Ground-state phase diagram of the Ising model on the Shastry–Sutherland lattice

The infinite Shastry–Sutherland lattice has sites (1,−2), (−2,−1), (2,1), (−1,2), repeated with periods (6,0) and (0,6), with metric R² = x² + y². Each site has a spin σ = ±1, and H = Σ J σᵢσⱼ + Σ Y σᵢσⱼσₖσₗ, counting each pair once, with couplings labelled by symmetry class. Y acts on every image of the 4-site cluster (1,−2), (4,−1), (2,1), (−1,2) (2 per site).

class | R² | example | pairs per site
1 | 8 | (4,−1) to (2,1) | 1/2
2 | 10 | (2,1) to (−1,2) | 2

Bound the ground-state energy per site, E₀, for all real J₁, J₂ and Y.

With spatial averages C = ⟨σᵢσⱼ⟩ and U = ⟨σᵢσⱼσₖσₗ⟩, the energy per site is E = (1/2)J₁C₁ + 2J₂C₂ + 2YU. An inequality that holds in every state of a small cluster can be averaged over all the cluster's symmetry images. That makes it a linear constraint on these moments in any configuration, periodic or not. Below, a, b, c, … are the values on a cluster's sites, in order, and brackets give the classes of their pairs.

On the triangle a (2,1), b (−1,2), c (1,4) [bc in class 1; ab, ac in 2], ⟨(b+c−a)²⟩ = 3 + 2C₁ − 4C₂ ≥ 1, as the sum is odd, so L₁ = 1 + C₁ − 2C₂ ≥ 0.
On the sites of L₁, (a+b+c)² ≥ 1 gives L₂ = 1 + C₁ + 2C₂ ≥ 0.
On the 4-site cluster a (1,−2), b (4,−1), c (2,1), d (−1,2), add these lines, whose means follow the arrows:
  −(ab + cd) → −2C₂
  abcd → U
Over 2⁴ states the least sum is −1, so L₃ = 1 − 2C₂ + U ≥ 0.
On the sites of L₃, add:
  ab + cd → 2C₂
  abcd → U
Over 2⁴ states the least sum is −1, so L₄ = 1 + 2C₂ + U ≥ 0.

These, with the obvious 1 − C₁ ≥ 0 and 1 − U ≥ 0, enclose a polytope with 5 vertices. As E is linear, its least value at a vertex bounds E₀ from below.

vertex | k with Lₖ = 0 | C₁ | C₂ | U | E
I | 1, 3 | 1 | 1 | 1 | (J₁ + 4J₂ + 4Y)/2
II | 2, 4 | 1 | −1 | 1 | (J₁ − 4J₂ + 4Y)/2
III | 1, 2 | −1 | 0 | 1 | (4Y − J₁)/2
IV | 3, 4 | 1 | 0 | −1 | (J₁ − 4Y)/2
V | 1, 2, 3, 4 | −1 | 0 | −1 | (−J₁ − 4Y)/2

Periodic structures realize these:
I: σ = +1 everywhere.
II: σ = −1 only where x ≡ 1 mod 2 (4-site cell).
III: σ = −1 only where x ≡ 2 mod 3 (4-site cell).
IV: σ = −1 only where x + y ≡ 1 mod 4 (8-site cell).
V: σ = −1 only where 3x − y ≡ 1, 11 mod 12 (8-site cell).

As all 5 are realized, the bound is always exact. A realized vertex is a ground state wherever no adjacent vertex (in brackets) is lower:
I: J₂ ≤ 0 (II), J₁ + 2J₂ ≤ 0 (III), J₂ + 2Y ≤ 0 (IV), J₁ + 2J₂ + 4Y ≤ 0 (V).
II: J₂ ≥ 0 (I), 2J₂ ≥ J₁ (III), J₂ ≥ 2Y (IV), 2J₂ ≥ J₁ + 4Y (V).
III: J₁ + 2J₂ ≥ 0 (I), J₁ ≥ 2J₂ (II), Y ≤ 0 (V).
IV: J₂ + 2Y ≥ 0 (I), 2Y ≥ J₂ (II), J₁ ≤ 0 (V).
V: J₁ + 2J₂ + 4Y ≥ 0 (I), J₁ + 4Y ≥ 2J₂ (II), Y ≥ 0 (III), J₁ ≥ 0 (IV).

The last table starts from the box in which each moment has its own range, and admits the Lₖ by cluster size. It counts the region's vertices and those that a structure realizes. The searches whose results were kept took 0.5 s.

inequalities | vertices | realized | relative volume
none | 8 | 2 | 3.00
up to 3 sites | 6 | 4 | 1.50
up to 4 sites | 5 | 5 | 1.00